Carrying a lower bound's operators from one geometry to the next: one B–H σ bond and one B–N π bond of iminoborane with its B–H3 bond stretched to 2.90 Å

Iminoborane (BH₂N, SMILES B=N), with its B–H3 bond stretched from 1.14 to 2.90 Å. Bond lengths in Å: B–N 1.24. We keep 4 electrons in 4 atom-centred combinations of RHF/6-31G orbitals, and freeze the other 10. They are 1 = sp(B→H3), 2 = s(H3), 3 = p(B), 4 = p(N).

Let a_p and b_p remove an up and a down electron from orbital p, and E_pq = a_p†a_q + b_p†b_q. Then H = Σ h_pq E_pq + ½ Σ (pq|rs) (E_pq E_rs − δ_qr E_ps) is defined by these rounded integrals, with h_pq = h_qp and (pq|rs) = (qp|rs) = (rs|pq). Any others are set to zero. That can drop small repulsion integrals, apart from their mean field, which we add to h. With that and the rounding, this H is only a model of the active space. Energies are in millihartree.
h11 = −1286, h22 = −996, h33 = −1139, h44 = −1328, h12 = −22, h34 = −150
(11|11) = 537, (11|22) = 233, (11|33) = 448, (11|44) = 267, (22|22) = 629, (22|33) = 181, (22|44) = 130, (33|33) = 501, (33|44) = 336, (44|44) = 727
(12|12) = 4, (13|13) = 65, (14|14) = 3, (34|34) = 6
(11|12) = −11, (11|34) = −10, (22|12) = −16, (22|34) = −4, (33|12) = −12, (44|12) = −8, (44|34) = −14
(13|14) = −8, (13|23) = −2

E₀ is the lowest energy of this finite-basis H for 4 electrons with total spin 0. ⟨H⟩ is linear in the moments γ_pq = ⟨E_pq⟩ and Γ(pq|rs) = ⟨E_pq E_rs⟩ − δ_qr γ_ps, the spin-free one- and two-electron reduced density matrices (RDMs). As H is real, we can take the state to be real, with γ_pq = γ_qp and Γ(pq|rs) = Γ(rs|pq) = Γ(qp|sr). Minimizing ⟨H⟩ over all values of the moments that meet a chosen set of necessary conditions is a semidefinite program, and gives a lower bound (the variational 2-RDM method, or bootstrap).

Our operators are the excitations E_pq, the triplet excitations M_pq = √6 b_p†a_q, the singlet pairs S_pq = b_q a_p + b_p a_q, the triplet pairs T_pq = √6 a_q a_p, the hole pairs S† and T†, and c_p = √2 a_p and c†. The square roots only clear fractions. Averaging a state over all directions of its spin leaves γ and Γ unchanged, so we always do so, for trial states too. Then γ and Γ determine the averages of our operators' products. Normal ordering gives
⟨E_pq†E_rs⟩ = δ_pr γ_qs + Γ(qp|rs)
⟨M_pq†M_rs⟩ = 3δ_pr γ_qs − Γ(qp|rs) − 2Γ(qs|rp)
⟨S_pq†S_rs⟩ = Γ(pr|qs) + Γ(ps|qr)
For holes, add 2δ_pq w_rs + 2δ_rs w_pq − δ_ps w_rq − δ_rq w_ps to each Γ(pq|rs), where w = δ − γ.

The N-representability conditions that we impose are:
- Sum rules, two for the number of electrons and one for the total spin: Σ γ_pp = 4, Σ_r Γ(pq|rr) = 3γ_pq and Σ_r Γ(pr|rq) = 0.
- Box bounds: 0 ≤ γ_pp ≤ 2, 0 ≤ Γ(pp|qq) ≤ 4, and any other γ is within ±1 and Γ within ±2.
- ⟨A†A⟩ ≥ 0 for each single operator A above.
- The square O†O has ⟨O†O⟩ ≥ 0 for every real combination O of the operators in a chosen basis, so that their moment matrix ⟨A†B⟩ is positive semidefinite. It has a block for each type of operator, and the constant 1 counts as type E. Complete blocks give the P (S, T), Q (S†, T†) and G (E, M) conditions.

This H is small enough to diagonalize, so we do that first. To make a trial state, we take the main kets of the exact lowest state, and optimize and round their amplitudes. This trial state, which we don't normalize, gives an upper bound. In its kets, pq creates the singlet pair a_p†b_q† + a_q†b_p†, and pp creates a_p†b_p†.
ψ = 50|12 44⟩ + 44|12 34⟩ + 15|11 44⟩ + 15|12 33⟩ + 13|22 44⟩ + 12|22 34⟩ + 11|11 34⟩ + 6|13 24⟩ + 5|22 33⟩ + 4|11 33⟩
Its energy is U ≈ −3490.830, and its correlation energy, counted from the determinant of its most occupied natural orbitals, is 120. The orbitals hold 1.00, 1.00, 0.63 and 1.37 electrons. By the gap we mean U minus the lower bound, and by a gain or loss a rise or fall of the lower bound. We also solve with complete blocks beforehand, and use that bound and E₀ to judge our progress and decide when to stop.

We start with these operators in the basis:
Complete blocks: S, S†, T, T†
The bound is then −3523.0.

At each step we look for single operators or small groups that would rule out the current minimizer, and shortlist them, mainly by cheap estimates that use ψ. We try each candidate by solving again, and keep the one that raises the bound most per operator. Those that we show or work through are picked afterwards: the winner, and a sample that favours large gains and violations. Choices are made before rounding, and ties or very near ties are broken arbitrarily. Gains, losses and computed bounds follow from the rounded gaps, so a very small gain or loss shows as zero. Moments, matrix entries, weights and other diagnostics are each rounded from unrounded values, so they can disagree in the last digits, or show as zero when small. Numbers are computed in floating point unless they are called proved. Proved bounds are rounded outwards, and the windows between them come from the printed numbers, as do percentages. By the minimizer we mean the optimal moments, taken near their analytic centre if they aren't unique.

In tables, O combines the new operators, and perhaps some already in the basis, so that its square has a negative average at the minimizer.

Steps 1 to 3, showing only what we keep:
step | gap | add | O | ⟨O†O⟩ | in ψ | gain
1 | 32.2 | E11, E43, E44 | E11 − E44 + 0.5 E43 | −1.1 | 0.13 | 22.6
2 | 9.61 | E33, E34 | E44 − 0.7 E11 − 0.7 E43 − 0.6 E33 + 0.4 E34 | −0.094 | 0.041 | 2.73
3 | 6.88 | E12 | E11 − 0.8 E44 + 0.4 E43 − 0.2 E12 − 0.15 E34 | −0.024 | 0.035 | 0.44

The dual solution is a certificate: it writes ⟨H⟩ as the bound plus nonnegative terms, such as weighted squares. A term's slack is its value in ψ, so the slacks add up to the gap and show where the bound, or ψ, falls short. In a tight certificate, an operator's square can therefore have a large weight only if the operator nearly annihilates ψ. A certificate's split into squares isn't unique, so squares that we quote in different places can come from different splits.

Step 4. The gap is 6.44. We try 6 candidates, and show 3.
Terms with most slack, taking at most one from each block: the square of S13 − 0.42 S14 − 0.11 S24 + 0.11 S23 with weight 75 has 2.1; the square of E44 − 0.84 E43 − 0.61 E33 − 0.54 E11 + … with weight 37 has 0.5.
(a) The minimizer has Γ(12|43) = 0.72 (0.48 in ψ; coefficient 0 in ⟨H⟩) and Γ(12|33) = 0.43 (0.33 in ψ; coefficient −24 in ⟨H⟩, counting every term with this moment). For A = E11, B = E33, C = E43 and D = E21,
⟨A†A⟩ = γ11 + Γ(11|11) = 1.070
⟨A†B⟩ = Γ(11|33) = 0.618, ⟨B†B⟩ = γ33 + Γ(33|33) = 0.712
⟨A†C⟩ = Γ(11|34) = 0.890, ⟨B†C⟩ = Γ(33|34) = 0.196, ⟨C†C⟩ = γ33 + Γ(34|43) = 1.217
⟨A†D⟩ = Γ(11|12) = 0.26, ⟨B†D⟩ = Γ(12|33) = 0.43, ⟨C†D⟩ = Γ(12|43) = 0.72, ⟨D†D⟩ = γ11 + Γ(12|21) = 1.92
So O = A − 0.8B − 0.8C + 0.3D has ⟨O†O⟩ = −0.081, against 0.082 in ψ.
Adding E21 gains 0.97.
(b) The minimizer has Γ(12|43) = 0.72 (0.48 in ψ; coefficient 0 in ⟨H⟩) and Γ(13|32) = −0.27 (−0.16 in ψ; coefficient −4 in ⟨H⟩). For A = M33, B = M34 and C = M12,
⟨A†A⟩ = 3γ33 − 3Γ(33|33) = 1.730
⟨A†B⟩ = 3γ34 − 3Γ(33|34) = 2.005, ⟨B†B⟩ = 3γ44 − 2Γ(33|44) − Γ(34|43) = 2.348
⟨A†C⟩ = −Γ(12|33) − 2Γ(13|32) = 0.107, ⟨B†C⟩ = −Γ(12|43) − 2Γ(13|42) = −0.045, ⟨C†C⟩ = 3γ22 − 2Γ(11|22) − Γ(12|21) = 0.25
So O = A − 0.9B − 0.5C has ⟨O†O⟩ = −0.062, against 0.062 in ψ.
Adding M12, M33 and M34 gains 0.15.
Gains from other candidates: M12, M34 and M44 → 0.13.
We keep E21, which moves an electron from sp(B→H3) to s(H3).

Step 5. The gap is 5.47. We try 11 candidates, and show 7.
(a) The minimizer has Γ(13|41) = −0.510 (−0.481 in ψ; coefficient −16 in ⟨H⟩), Γ(13|31) = −0.462 (−0.42 in ψ; coefficient 65 in ⟨H⟩), γ11 = 0.998 and Γ(14|41) = −0.537. For O = E41 + 0.9 E31,
⟨O†O⟩ = [γ11 + Γ(14|41)] + 0.81[γ11 + Γ(13|31)] + 1.8Γ(13|41) = 0.461 + 0.434 − 0.918 = −0.023, against 0.039 in ψ.
Adding E31 and E41 gains 0.14, though neither helps alone.
(b) The minimizer has γ33 = 0.643 (0.630 in ψ) and Γ(44|44) = 0.783 (0.814 in ψ). For A = E33, B = E44 and C = 1,
⟨A†A⟩ = γ33 + Γ(33|33) = 0.71291
⟨A†B⟩ = Γ(33|44) = 0.57314, ⟨B†B⟩ = γ44 + Γ(44|44) = 2.14011
⟨A†C⟩ = γ33 = 0.64270, ⟨B†C⟩ = γ44 = 1.35730, ⟨C†C⟩ = 1
So O = A + B − 2C has ⟨O†O⟩ = −0.00070, against 0 in ψ.
Adding the constant gains 0.28.
(c) The minimizer has Γ(13|42) = −0.16 (−0.21 in ψ; coefficient 0 in ⟨H⟩) and Γ(12|43) = 0.52 (0.48 in ψ; coefficient 0 in ⟨H⟩). For A = M43, B = M21 and C = M33,
⟨A†A⟩ = 3γ33 − 2Γ(33|44) − Γ(34|43) = 0.21
⟨A†B⟩ = −Γ(12|43) − 2Γ(13|42) = −0.20, ⟨B†B⟩ = 3γ11 − 2Γ(11|22) − Γ(12|21) = 0.23
⟨A†C⟩ = −3Γ(33|34) = −0.59, ⟨B†C⟩ = −Γ(12|33) − 2Γ(13|32) = 0.02, ⟨C†C⟩ = 3γ33 − 3Γ(33|33) = 1.72
So O = A + 0.6B + 0.3C has ⟨O†O⟩ = −0.14, against 0.047 in ψ.
Adding M21, M33 and M43 gains 0.24.
Gains from other candidates: E13, E23 and E24 → 0.17; E14, E23 and E24 → 0.27; E22 → 0.28; M21, M43 and M44 → 0.25.
We keep the constant.

With 8 operators added, the gap is 5.19. We stop here, and accept this gap against the 2.568 that complete blocks would leave. We try removing each operator in turn, and drop 13 that add little. We keep these, with a gap of 5.19:
Complete blocks: S
Block E: 1, E11, E12, E21, E33, E34, E43, E44
Block S†: S11†, S12†, S33†, S34†, S44†
Block T†: all but T12† and T34†

The sum-of-squares certificate for the conditions that we chose, rounded to rational numbers and verified in exact arithmetic, proves E₀ ≥ −3496.03. These are some of its main squares:
weight | operator | slack
491 | E44 + 0.62 E33 + 0.57 E11 − 2.18 + … | 0.1
159 | E11 + 0.87 E33 + 0.47 E43 − 1.83 + … | 0.2
81 | S13 − 0.44 S14 + … | 2.0
13 | S34 − 0.85 S44 − 0.05 S12 + 0.05 S11 | 0.1
The sum E33 + E44 counts the electrons in p(B) and p(N) together, and that number fluctuates much less than its parts: its variance is 0 in ψ, against 0.31 for E44 alone.
The operator S13 − 0.7 S14 takes an electron from the antibonding combination of p(B) and p(N), φ3 − 0.7φ4 (where φ_p is orbital p), which holds only 0.06 electrons. So its square averages to only 0.064 in ψ, against 0.21 for S13 alone.
The operator S34 − 0.7 S44 takes an electron from the antibonding combination of p(B) and p(N), φ3 − 0.7φ4, which holds only 0.06 electrons. So its square averages to only 0.024 in ψ, against 1.1 for S34 alone.

With the trial state, we have proved −3496.03 ≤ E₀ ≤ −3490.82, a window of 5.21, or 4.3% of ψ's correlation energy. Our earlier diagonalization gave E₀ ≈ −3490.98, so the lower bound is off by 5.05 and the upper by 0.16.

The next geometry: one B–H σ bond and one B–N π bond of iminoborane with its B–H3 bond stretched to 2.35 Å. We number each geometry's orbitals to match the last as well as we can, by their names, integrals and mean-field density, and carry each operator over by those numbers. H now has these integrals:
h11 = −1342, h22 = −1085, h33 = −1178, h44 = −1346, h12 = −64, h34 = −148
(11|11) = 560, (11|22) = 286, (11|33) = 457, (11|44) = 268, (22|22) = 660, (22|33) = 217, (22|44) = 147, (33|33) = 501, (33|44) = 336, (44|44) = 726
(12|12) = 6, (13|13) = 65, (14|14) = 2, (34|34) = 6
(11|12) = −11, (11|34) = −10, (22|12) = −17, (22|34) = −5, (33|12) = −13, (44|12) = −7, (44|34) = −14
(13|14) = −8, (13|23) = −2

As before, we first diagonalize H, solve with complete blocks, and make a trial state:
ψ = 50|12 44⟩ + 43|12 34⟩ + 25|11 44⟩ + 21|22 44⟩ + 19|22 34⟩ + 18|11 34⟩ + 15|12 33⟩ + 8|22 33⟩ + 6|11 33⟩ + 5|13 24⟩
Its energy is U ≈ −3632.533, and its correlation energy, counted from the determinant of its most occupied natural orbitals, is 80. The orbitals hold 1.01, 0.99, 0.62 and 1.38 electrons.

With the same 27 operators, the bound is −3638.73 and the gap is 6.20. This is what removing some of them would lose, for the last H and for this one:
operator | loss before | loss now
E21 | 8.01 | 10.09
E33 | 30.8 | 37.8
E34 | 0.85 | 0.59
E43 | 1.32 | 1.25
S12 | 6.25 | 20.43
S14 | 10.10 | 10.86
S33 | 19.83 | 22.37
S34 | 12.10 | 14.05
S33† | 0.27 | 0.88
T23† | 0.19 | 0.21

Step 1. The gap is 6.20. We try 12 candidates, and show 5.
Slack in each block or other part of the certificate, leaving out any that rounds to zero: single operators 1.0, E 0.4, S 4.5, S† 0.3.
Terms with most slack: the square of S13 − 0.44 S14 + 0.3 S23 − 0.3 S24 with weight 64 has 2.6.
(a) The minimizer has Γ(44|44) = 0.79 (0.83 in ψ) and Γ(23|24) = 0.029 (0.000 in ψ; coefficient 0 in ⟨H⟩). For A = S22†, B = S44†, C = S12† and D = S34†,
⟨A†A⟩ = 4 − 4γ22 + 2Γ(22|22) = 0.362
⟨A†B⟩ = 2Γ(24|24) = 0.020, ⟨B†B⟩ = 4 − 4γ44 + 2Γ(44|44) = 0.13
⟨A†C⟩ = −2γ12 + 2Γ(12|22) = −0.784, ⟨B†C⟩ = 2Γ(14|24) = −0.008, ⟨C†C⟩ = 2 − γ11 − γ22 + Γ(11|22) + Γ(12|21) = 1.64
⟨A†D⟩ = 2Γ(23|24) = 0.06, ⟨B†D⟩ = −2γ34 + 2Γ(34|44) = −0.39, ⟨C†D⟩ = Γ(13|24) + Γ(14|23) = 0.08, ⟨D†D⟩ = 2 − γ33 − γ44 + Γ(33|44) + Γ(34|43) = 1.14
So O = A − 0.9B + 0.5C − 0.4D has ⟨O†O⟩ = −0.11, against 0.008 in ψ.
Adding S22† gains 0.06.
(b) The minimizer has Γ(13|42) = −0.22 (−0.32 in ψ; coefficient 0 in ⟨H⟩). For A = M21, B = M43 and C = M11,
⟨A†A⟩ = 3γ11 − 2Γ(11|22) − Γ(12|21) = 0.54
⟨A†B⟩ = −Γ(12|43) − 2Γ(13|42) = −0.31, ⟨B†B⟩ = 3γ33 − 2Γ(33|44) − Γ(34|43) = 0.20
⟨A†C⟩ = −3Γ(11|12) = −1.15, ⟨B†C⟩ = −Γ(11|34) − 2Γ(13|41) = 0.13, ⟨C†C⟩ = 3γ11 − 3Γ(11|11) = 2.46
So O = A + 0.7B + 0.4C has ⟨O†O⟩ = −0.25, against 0.087 in ψ.
Adding M11, M21 and M43 gains 0.81.
Gains from other candidates: E31, E41 and E42 → 0.10; M21 and M22 → 0.02; M21, M33 and M43 → 0.73.
We keep M11, M21 and M43. To see why M21 and M11 go together, note that M21|11 34⟩ = −M11|12 34⟩. These kets have amplitudes 18 and 43 in ψ, so they cancel in M21 + 0.42 M11. Its square averages to 0.020 in ψ, against 0.55 for M21 alone. The new certificate has M11 in the square of M21 + 0.46 M11 + 0.21 M43, with weight 17, and its cross terms with M11 supply −6.6 of the coefficient −16 of Γ(13|41) in ⟨H⟩.

With 3 operators added, the gap is 5.39. We stop here, and accept this gap against the 2.792 that complete blocks would leave. We try removing each operator in turn, and drop T13†, which adds little. The gap is then 5.45.

The sum-of-squares certificate for the conditions that we chose, rounded to rational numbers and verified in exact arithmetic, proves E₀ ≥ −3637.99. These are some of its main squares:
weight | operator | slack
384 | E44 + 0.71 E33 + 0.62 E11 − 2.31 + … | 0.1
131 | E33 + 0.76 E11 + 0.57 E43 − 1.72 + … | 0.3
73 | S13 − 0.42 S14 − 0.07 S23 | 1.7
38 | S34 − 0.71 S33 − 0.63 S44 − 0.16 S11 + … | 0.6
The sum E33 + E44 counts the electrons in p(B) and p(N) together, and that number fluctuates much less than its parts: its variance is 0 in ψ, against 0.31 for E44 alone.

With the trial state, we have proved −3637.99 ≤ E₀ ≤ −3632.53, a window of 5.46, or 6.8% of ψ's correlation energy. Our earlier diagonalization gave E₀ ≈ −3632.78, so the lower bound is off by 5.21 and the upper by 0.25.

The next geometry: one B–H σ bond and one B–N π bond of iminoborane with its B–H3 bond stretched to 1.35 Å. H now has these integrals:
h11 = −1460, h22 = −1268, h33 = −1307, h44 = −1398, h12 = −317, h34 = −142
(11|11) = 655, (11|22) = 438, (11|33) = 497, (11|44) = 284, (22|22) = 822, (22|33) = 318, (22|44) = 194, (33|33) = 498, (33|44) = 335, (44|44) = 725
(12|12) = 9, (13|13) = 72, (14|14) = 2, (23|23) = 3, (34|34) = 6
(11|12) = −4, (11|34) = −12, (22|12) = −14, (22|34) = −10, (33|12) = −9, (44|12) = −6, (44|34) = −14
(13|14) = −9, (13|23) = 3

As before, we first diagonalize H, solve with complete blocks, and make a trial state:
ψ = 50|12 44⟩ + 44|11 44⟩ + 42|12 34⟩ + 37|22 44⟩ + 34|11 34⟩ + 31|22 34⟩ + 15|12 33⟩ + 12|11 33⟩ + 12|22 33⟩ + 3|13 24⟩ − 3|33 44⟩
Its energy is U ≈ −4220.766, and its correlation energy, counted from the determinant of its most occupied natural orbitals, is 36. The orbitals hold 1.05, 0.95, 0.62 and 1.38 electrons.

With the same 29 operators, the bound is −4225.07 and the gap is 4.30. This is what removing some of them would lose, for the last H and for this one:
operator | loss before | loss now
1 | 26.5 | 6.83
E11 | 30.2 | 5.25
E12 | 13.31 | 2.53
E43 | 1.98 | 0.67
S33† | 1.07 | 6.56
T14† | 0.13 | 0.21

Step 1. The gap is 4.30. We try 13 candidates, and show 7.
Terms with most slack: the square of S24 − 0.67 S13 − 0.58 S14 + 0.12 S23 with weight 39 has 1.2; the square of T14† − 0.76 T23† − 0.18 T24† with weight 4.4 has 0.6.
(a) The minimizer has Γ(34|43) = 0.547 (0.541 in ψ; coefficient 6 in ⟨H⟩) and Γ(34|34) = 0.2510 (0.2488 in ψ; coefficient 6 in ⟨H⟩). For A = M43, B = M34 and C = M11,
⟨A†A⟩ = 3γ33 − 2Γ(33|44) − Γ(34|43) = 0.2269
⟨A†B⟩ = −3Γ(34|34) = −0.7530, ⟨B†B⟩ = 3γ44 − 2Γ(33|44) − Γ(34|43) = 2.492
⟨A†C⟩ = −Γ(11|34) − 2Γ(13|41) = 0.058, ⟨B†C⟩ = −Γ(11|34) − 2Γ(13|41) = 0.06, ⟨C†C⟩ = 3γ11 − 3Γ(11|11) = 1.82
So O = A + 0.3B − 0.04C has ⟨O†O⟩ = −0.0038, against 0.0033 in ψ.
Adding M34 gains 0.19.
(b) The minimizer has Γ(12|12) = 0.372 (0.390 in ψ; coefficient 9 in ⟨H⟩) and Γ(11|12) = 0.510 (0.517 in ψ; coefficient −8 in ⟨H⟩). For A = S12†, B = S22†, C = S11† and D = S34†,
⟨A†A⟩ = 2 − γ11 − γ22 + Γ(11|22) + Γ(12|21) = 1.231
⟨A†B⟩ = −2γ12 + 2Γ(12|22) = −1.030, ⟨B†B⟩ = 4 − 4γ22 + 2Γ(22|22) = 0.857
⟨A†C⟩ = −2γ12 + 2Γ(11|12) = −0.918, ⟨B†C⟩ = 2Γ(12|12) = 0.744, ⟨C†C⟩ = 4 − 4γ11 + 2Γ(11|11) = 0.694
⟨A†D⟩ = Γ(13|24) + Γ(14|23) = 0.07, ⟨B†D⟩ = 2Γ(23|24) = 0.05, ⟨C†D⟩ = 2Γ(13|14) = 0.05, ⟨D†D⟩ = 2 − γ33 − γ44 + Γ(33|44) + Γ(34|43) = 1.09
So O = A + 0.7B + 0.5C − 0.1D has ⟨O†O⟩ = −0.030, against 0.0043 in ψ.
Adding S22† gains 0.48.
Gains from other candidates: E31, E32 and E42 → 0.36; M12 → 0.46; M22 → 0.24; M33 → 0.12; T13† → 0.13.
We keep S22†, which puts a singlet pair into s(H3). The operator S22† + 1.1 S12† puts an electron into the bonding combination of s(H3) and sp(B→H3), φ2 + 1.1φ1, which already holds 1.97 electrons. So its square averages to only 0.076 in ψ, against 0.89 for S22† alone. The new certificate has S22† in the square of S11† + 0.94 S12† + 0.22 S22† − 0.11 S34† + …, with weight 80.

With 1 operator added, the gap is 3.82. We stop here, and accept this gap against the 1.842 that complete blocks would leave. We try removing each operator in turn, and drop S44 and T24†, which add little. The gap is then 3.83.

The sum-of-squares certificate for the conditions that we chose, rounded to rational numbers and verified in exact arithmetic, proves E₀ ≥ −4224.60. These are some of its main squares:
weight | operator | slack
391 | E44 − 0.42 E43 + 0.34 E33 − 1.55 + … | 0.36
97 | S11† + 0.97 S12† + 0.26 S22† + 0.08 S33† + … | 0.42
97 | M21 + 0.84 M11 + 0.11 M43 | 0.42
83 | S22 − 0.59 S12 − 0.2 S11 + … | 0.05
The operator E44 − 1.5 E43 takes an electron from the antibonding combination of p(N) and p(B), φ4 − 1.5φ3, which holds only 0.05 electrons. So its square averages to only 0.19 in ψ, against 2.2 for E44 alone.

With the trial state, we have proved −4224.60 ≤ E₀ ≤ −4220.76, a window of 3.84, or 11% of ψ's correlation energy. Our earlier diagonalization gave E₀ ≈ −4220.82, so the lower bound is off by 3.78 and the upper by 0.06.

Here is a summary, with the gap that each H has if we give it the final basis, or complete blocks:
B–H3 in Å | gap at first | added | dropped | kept | gap then | with the final basis | with complete blocks
2.9 | 32.2 | 8 | 13 | 27 | 5.19 | 5.05 | 2.568
2.35 | 6.20 | 3 | 1 | 29 | 5.45 | 5.53 | 2.792
1.35 | 4.30 | 1 | 2 | 28 | 3.83 | 3.83 | 1.842